Order of two Bloch levels at M in a square lattice with plane group p4

A particle in the infinite continuum has H = −∇² + V, with

V = 0.2 C₁ − 0.1 C₂ − 0.05 C₃ + 0.05 C₄
C₁ = cos x + cos y
C₂ = cos 2x + cos 2y
C₃ = cos(2x + y) + cos(x − 2y)
C₄ = cos(2x − y) + cos(x + 2y)

Lengths are in units of a/2π and energies of (2πħ/a)²/2m, for a square of side a. Reciprocal vectors G = (h, j) have integer entries, and |G|² = h² + j².

At Bloch vector k = (1/2, 1/2), sector A is odd under (x, y) → (−y, x). Sector B is even under (−y, x). Bound their lowest levels, E_A and E_B, and Δ = E_B − E_A.

Bounds and percentage ranges are rounded outwards (lower limits down, upper ones up), and each term in a sum's upper bound is rounded up. Percentages and bounds on Δ come from the printed numbers.

Term by term V ≥ −(0.2×2 + 0.1×2 + 0.05×2 + 0.05×2) = −0.8, and subdividing the cell proves V ≥ v = −0.601.

Sector A has symmetrized waves of kinetic energy 0.5, 2.5, 2.5, …, of which eight are needed.

function | kinetic energy t | mean square
f₁ = sin(x/2) sin(y/2) | 0.5 | 1/4
f₂ = cos(3x/2 + y/2) − cos(x/2 − 3y/2) | 2.5 | 1
f₃ = cos(3x/2 − y/2) − cos(x/2 + 3y/2) | 2.5 | 1
f₄ = sin(3x/2) sin(3y/2) | 4.5 | 1/4
f₅ = cos(5x/2 + y/2) − cos(x/2 − 5y/2) | 6.5 | 1
f₆ = cos(5x/2 − y/2) − cos(x/2 + 5y/2) | 6.5 | 1
f₇ = cos(5x/2 + 3y/2) − cos(3x/2 − 5y/2) | 8.5 | 1
f₈ = cos(5x/2 − 3y/2) − cos(3x/2 + 5y/2) | 8.5 | 1

C₁f₁ = −f₁ − (1/4) f₂ + (1/4) f₃
C₂f₁ = (1/4) f₂ − (1/4) f₃ − (1/4) f₅ + (1/4) f₆
C₃f₁ = −(1/4) f₂ − (1/2) f₄ + (1/4) f₅ − (1/4) f₇
C₄f₁ = (1/4) f₃ − (1/2) f₄ − (1/4) f₆ + (1/4) f₈
Vf₁ = −0.2 f₁ − 0.0625 f₂ + 0.0875 f₃ + 0.0125 f₅ − 0.0375 f₆ + 0.0125 f₇ + 0.0125 f₈

So f₁ has energy θ = 0.5 − 0.2 = 0.3, and squared couplings (after normalization) w₂ = 0.0625²×4 = 0.015625, w₃ = 0.0875²×4 = 0.030625, w₅ = 0.0125²×4 = 0.000625, w₆ = 0.0375²×4 = 0.005625, w₇ = 0.0125²×4 = 0.000625 and w₈ = 0.0125²×4 = 0.000625. Orthogonal to f₁, H ≥ t + v ≥ 2.5 − 0.601 = 1.899. By the Schur complement, any E below 1.899 with Σ w/(t + v − E) ≤ θ − E is a lower bound. At E = 0.27 the sum is 0.04625/1.629 + 0.00625/5.629 + 0.00125/7.629 ≤ 0.0284 + 0.0012 + 0.0002 = 0.0298, and θ − E = 0.03, so E_A ≥ 0.27. Temple's inequality, with variance Σw = 0.05375 and the second level at least 1.899, gives 0.3 − 0.05375/1.599 ≥ 0.266. V averages 0.05 in f₃, so f₁ + u f₃ has energy (0.3 + 0.7 u + 10.2 u²)/(1 + 4 u²), and u = −0.039 gives E_A ≤ 0.287.

Sector B starts at t = 0.5, 2.5, 2.5, …, of which eight are needed.

function | t | mean square
g₁ = cos(x/2) cos(y/2) | 0.5 | 1/4
g₂ = cos(3x/2 + y/2) + cos(x/2 − 3y/2) | 2.5 | 1
g₃ = cos(3x/2 − y/2) + cos(x/2 + 3y/2) | 2.5 | 1
g₄ = cos(3x/2) cos(3y/2) | 4.5 | 1/4
g₅ = cos(5x/2 + y/2) + cos(x/2 − 5y/2) | 6.5 | 1
g₆ = cos(5x/2 − y/2) + cos(x/2 + 5y/2) | 6.5 | 1
g₇ = cos(5x/2 + 3y/2) + cos(3x/2 − 5y/2) | 8.5 | 1
g₈ = cos(5x/2 − 3y/2) + cos(3x/2 + 5y/2) | 8.5 | 1

C₁g₁ = g₁ + (1/4) g₂ + (1/4) g₃
C₂g₁ = (1/4) g₂ + (1/4) g₃ + (1/4) g₅ + (1/4) g₆
C₃g₁ = (1/4) g₂ + (1/2) g₄ + (1/4) g₅ + (1/4) g₇
C₄g₁ = (1/4) g₃ + (1/2) g₄ + (1/4) g₆ + (1/4) g₈
Vg₁ = 0.2 g₁ + 0.0125 g₂ + 0.0375 g₃ − 0.0375 g₅ − 0.0125 g₆ − 0.0125 g₇ + 0.0125 g₈

Here θ = 0.5 + 0.2 = 0.7, and w₂ = 0.0125²×4 = 0.000625, w₃ = 0.0375²×4 = 0.005625, w₅ = 0.0375²×4 = 0.005625, w₆ = 0.0125²×4 = 0.000625, w₇ = 0.0125²×4 = 0.000625 and w₈ = 0.0125²×4 = 0.000625. E must stay below 2.5 − 0.601 = 1.899. At E = 0.6934 the sum is 0.00625/1.2056 + 0.00625/5.2056 + 0.00125/7.2056 ≤ 0.00519 + 0.00121 + 0.00018 = 0.00658, and θ − E = 0.0066, so E_B ≥ 0.6934. Temple's inequality, with variance Σw = 0.01375, gives 0.7 − 0.01375/1.199 ≥ 0.6885. V averages −0.05 in g₃, so g₁ + u g₃ has energy (0.7 + 0.3 u + 9.8 u²)/(1 + 4 u²), and u = −0.021 gives E_B ≤ 0.6968.

So far 0.4064 ≤ Δ ≤ 0.4268, which already puts A lower. Now let P project on a sector's n functions of least kinetic energy, listed above or not. Ritz's upper bound ignores the rest. Schur's lower bound keeps the couplings to them, but lowers V to −0.601 among them. Aronszajn's lowers W = V + 0.601 ≥ 0 to WP(PWP)⁻¹PW, and also bounds the second level, which Temple's inequality needs.

sector | n | Ritz (upper) | Schur | Aronszajn | Temple | (upper − best lower)/splitting | time
A | 1 | 0.300 | 0.270 | 0.272 | 0.266 | 6.7% | 3 ms
A | 3 | 0.2784 | 0.2767 | 0.2767 | 0.2740 | 0.41% | 3 ms
A | 8 | 0.2769114 | 0.2769064 | 0.2769064 | 0.2768836 | 0.0012% | 3 ms
B | 1 | 0.7000 | 0.6934 | 0.6934 | 0.6885 | 1.6% | 3 ms
B | 3 | 0.6966 | 0.6950 | 0.6950 | 0.6918 | 0.38% | 3 ms
B | 8 | 0.6952532 | 0.6952516 | 0.6952516 | 0.6952424 | 0.00038% | 3 ms

Hence 0.4183402 ≤ Δ ≤ 0.4183468, and A is lower. Among all the levels at this k (uncertified), E_A is band 1 and E_B is band 4.

First-order perturbation theory gives Δ = 0.4. Second order gives 0.3 − 0.04625/2 − 0.00625/6 − 0.00125/8 ≈ 0.275677 for A, which is provably too low, by 0.29% to 0.30% of |Δ|. For B it gives 0.7 − 0.00625/2 − 0.00625/6 − 0.00125/8 ≈ 0.695677, which is provably too high, by about 0.10% of |Δ|.

Against E_B ≈ 0.695252 (from a more precise calculation), at n = 3 the Ritz value, 0.696560, is 0.001308 too high and the Schur bound, 0.695080, is 0.000172 too low. The omitted part of the state has mean kinetic energy 6.7 and mean potential 0.10 (uncertified), where the bound assumes −0.601. Giving every omitted function the least of their kinetic energies, 4.5, makes the Schur bound 0.694047, which multiplies its error by 7.0. Using the floor −0.8 instead makes the Schur bound 0.695023, which multiplies its error by 1.3.